Width of the third band of the optical superlattice −cos 4x − cos 6x

An atom on the infinite line has H = −d²/dx² + V with V = −cos 4x − cos 6x, of period π, in recoil units. Bound the width of band 3, counting the lowest as 1.

Bounds are rounded outwards (lower ones down, upper ones up). Percentages, and bounds on the width for this V, come from the printed numbers.

V is even, so by Floquet theory gap n lies between the levels aₙ and bₙ that grow out of cos nx and sin nx. Band 3 runs from max(a₂, b₂) to min(a₃, b₃), and bounding all four as below shows that these are b₂ and a₃. Adding the amplitudes gives V ≥ v = −2.

b₂ is the lowest level among sin 2x, sin 4x, sin 6x, …, where
V sin 2x = 0.5 sin 2x + 0.5 sin 4x − 0.5 sin 6x − 0.5 sin 8x
V sin 4x = 0.5 sin 2x − 0.5 sin 8x − 0.5 sin 10x
V sin 6x = −0.5 sin 2x − 0.5 sin 10x − 0.5 sin 12x
Twice the mean of f(H − E)g, for f and g up to sin 6x, is the matrix

  [4.5 − E, 0.5, −0.5]
  [0.5, 16 − E, 0]
  [−0.5, 0, 36 − E]

At E = 4.471 its pivots in Gaussian elimination (exact in sign) are 0.0290, 2.91 and −2.64. As one is negative, min–max gives b₂ < 4.471. On the omitted waves H − E ≥ q² + v − E, where q ≥ 8 is the wave number. So the Schur complement is at least the matrix minus Σ uuᵀ/(q² + v − E), with u each wave's column of couplings. For the lower bound take E = 4.466:

omitted | u | denominator
sin 8x | (−0.5, −0.5, 0) | 64 − 2 − 4.466 = 57.534
sin 10x | (0, −0.5, −0.5) | 100 − 2 − 4.466 = 93.534
sin 12x | (0, 0, −0.5) | 144 − 2 − 4.466 = 137.534

The entries that change are
(1, 1): 0.034 − 0.25/57.534 ≈ 0.029655
(1, 2): 0.5 − 0.25/57.534 ≈ 0.495655
(2, 2): 11.534 − 0.25/57.534 − 0.25/93.534 ≈ 11.526982
(2, 3): 0 − 0.25/93.534 ≈ −0.002673
(3, 3): 31.534 − 0.25/93.534 − 0.25/137.534 ≈ 31.529509

The pivots become 0.0297, 3.24 and 1.57. As none is negative, b₂ ≥ 4.466.

a₃ is the second level among cos x, cos 3x, cos 5x, …, where
V cos x = −0.5 cos 3x − cos 5x − 0.5 cos 7x
V cos 3x = −0.5 cos x − 0.5 cos 3x − 0.5 cos 7x − 0.5 cos 9x
V cos 5x = −cos x − 0.5 cos 9x − 0.5 cos 11x
Up to cos 5x the matrix is

  [1 − E, −0.5, −1]
  [−0.5, 8.5 − E, 0]
  [−1, 0, 25 − E]

At E = 8.533 its pivots are −7.53, 0.000187 and −6.92. As two are negative, a₃ < 8.533. For the lower bound take E = 8.523:

omitted | u | denominator
cos 7x | (−0.5, −0.5, 0) | 49 − 2 − 8.523 = 38.477
cos 9x | (0, −0.5, −0.5) | 81 − 2 − 8.523 = 70.477
cos 11x | (0, 0, −0.5) | 121 − 2 − 8.523 = 110.477

The entries that change are
(1, 1): −7.523 − 0.25/38.477 ≈ −7.529497
(1, 2): −0.5 − 0.25/38.477 ≈ −0.506497
(2, 2): −0.023 − 0.25/38.477 − 0.25/70.477 ≈ −0.033045
(2, 3): 0 − 0.25/70.477 ≈ −0.003547
(3, 3): 16.477 − 0.25/70.477 − 0.25/110.477 ≈ 16.471190

The pivots become −7.53, 0.00103 and 12.6. As only one is negative, a₃ ≥ 8.523.

So 4.052 ≤ a₃ − b₂ ≤ 4.067. With other numbers of waves in each sector:

waves | b₂ | a₃ | uncertainty/width | time
2 | [4.465, 4.479] | [8.5237, 8.5332] | 0.58% | 2 ms
3 | [4.4664, 4.4704] | [8.5237, 8.5330] | 0.33% | 2 ms
4 | [4.4665482, 4.4665514] | [8.5240, 8.5276] | 0.089% | 2 ms
5 | [4.4665482, 4.4665494] | [8.52415280, 8.52415353] | 4.8×10⁻⁵% | 2 ms

The width therefore lies in [4.05760340, 4.05760533], about 81% of the free value 9 − 4. Against a₃ ≈ 8.524153, the upper bound from three waves, 8.532923, is 0.008770 too high and the lower one, 8.523778, is 0.000375 too low. Using the smallest denominator throughout would leave it 0.003289 too low. Aronszajn's projection of V − v on the same waves leaves it 0.000220 too low.

A band's Wannier function is centred on x = 0 if its two edges have the same parity, and on π/2 otherwise (Kohn, Zak). Certified with up to 24 waves, and rounded outwards:

band | bottom | top | centre
1 | a₀ ≥ −0.046 | a₁ ≤ 0.920 | 0
2 | b₁ ≥ 0.966 | a₂ ≤ 3.469 | π/2
3 | b₂ ≥ 4.466 | a₃ ≤ 8.525 | π/2
4 | b₃ ≥ 9.518 | b₄ ≤ 16.014 | 0
5 | a₄ ≥ 16.043 | b₅ ≤ 24.993 | π/2

Changing one amplitude:

amplitude of cos 6x | width of band 3
1 | [4.05, 4.06]
0 | [4.53, 4.54]
−0.5 | [4.28, 4.29]
−1 | [4.05, 4.06]
−2 | [3.62, 3.63]
−3 | [3.23, 3.24]